The Neumann gap of a polyomino of 15 squares

· · A B ·
C D E F G
H I · J K
L M N O ·

With ∂ψ/∂n = 0 on the boundary of these 15 unit squares, the continuum −∇² has λ₁ = 0. Bound λ₂. Where is its eigenfunction steepest?

Bounds are rounded outwards (lower ones down, upper ones up). Widths come from the printed bounds.

Let m be the mean of ψ on a square. Over adjacent pairs, Σ(m − m′)² ≤ ∫|∇ψ|², and the variance within the squares is at most ∫|∇ψ|²/π². Adding the variances between and within them gives 1/λ₂ ≤ 1/a + 1/π², where a is the gap of the squares' graph Laplacian.

Dropping BF, HI, JK, LM and NO leaves a tree. Join every pair of squares by its path. By Cauchy–Schwarz, 15/a is at most the largest total length of the paths through one link.

link | smaller side | sizes | each side's summed distances to it | total length
DE | CDHILMN | 7, 8 | 12, 14 | 7×8 + 8×12 + 7×14 = 250
EF | FGJKO | 5, 10 | 6, 22 | 5×10 + 10×6 + 5×22 = 220
CD | CHL | 3, 12 | 3, 28 | 3×12 + 12×3 + 3×28 = 156
DI | IMN | 3, 12 | 3, 28 | 3×12 + 12×3 + 3×28 = 156
CH | HL | 2, 13 | 1, 40 | 2×13 + 13×1 + 2×40 = 119
IM | MN | 2, 13 | 1, 40 | 2×13 + 13×1 + 2×40 = 119
FG | GK | 2, 13 | 1, 35 | 2×13 + 13×1 + 2×35 = 109
FJ | JO | 2, 13 | 1, 35 | 2×13 + 13×1 + 2×35 = 109
AE | AB | 2, 13 | 1, 30 | 2×13 + 13×1 + 2×30 = 99
HL | L | 1, 14 | 0, 53 | 14 + 53 = 67
MN | N | 1, 14 | 0, 53 | 14 + 53 = 67
GK | K | 1, 14 | 0, 48 | 14 + 48 = 62
JO | O | 1, 14 | 0, 48 | 14 + 48 = 62
AB | B | 1, 14 | 0, 43 | 14 + 43 = 57

So a ≥ 3/50 and λ₂ ≥ 0.0596. The full Laplacian has the diagonal (2, 2, 2, 3, 3, 4, 2, 3, 3, 3, 2, 2, 3, 2, 2). With 0.255 taken off it, the pivots are 1.75, 1.17, 1.75, 2.17, 1.43, 1.34, 1.00, 1.87, 0.606, 0.0075, −876, 1.10, 0.650, 0.206, 0.152. Only K's is negative, so a > 0.255 and λ₂ ≥ 0.248. From above, try a bilinear ψ with these corner values:

  ·   · −10 −12 −14   ·
 18  14  −2 −11 −16 −19
 19  15   6 −11 −16 −18
 20  17  11  −5 −12 −18
 21  18   9  −2  −7   ·

Summed from A to O, ∫|∇ψ|² = (352 + 84 + 102 + 1108 + 1174 + 150 + 40 + 88 + 420 + 370 + 136 + 60 + 348 + 1120 + 316)/6 = 978, ∫ψ² = (2920 + 6360 + 9852 + 2992 + 1300 + 6636 + 10732 + 11386 + 5610 + 4540 + 9280 + 13026 + 6978 + 934 + 1678)/36 = 7852/3 and ∫ψ = 0. Without its mean, ψ gives λ₂ ≤ 0.374. On triangles of diameter h, Crouzeix–Raviart elements with Liu's correction, and conforming linear ones, give these lower and upper bounds:

h | edges | lower | upper | width/upper | time
1 | 101 | 0.287 | 0.376 | 24% | 10 ms
1/2 | 382 | 0.309 | 0.345 | 10% | 20 ms
1/4 | 1484 | 0.319 | 0.333 | 4.2% | 40 ms
1/8 | 5848 | 0.3233 | 0.3287 | 1.6% | 0.3 s (also bounding λ₃ to λ₆)

As the last mesh also gives λ₃ ≥ 0.645, the level is simple. An accurate trial state spends these percentages of its kinetic energy in each square, uncertified:

 ·  ·  5  1  ·
 2 19 20  4  1
 1  6  ·  6  2
 1  7 17  8  ·

D, E and N take 56% of it, on 20% of the area.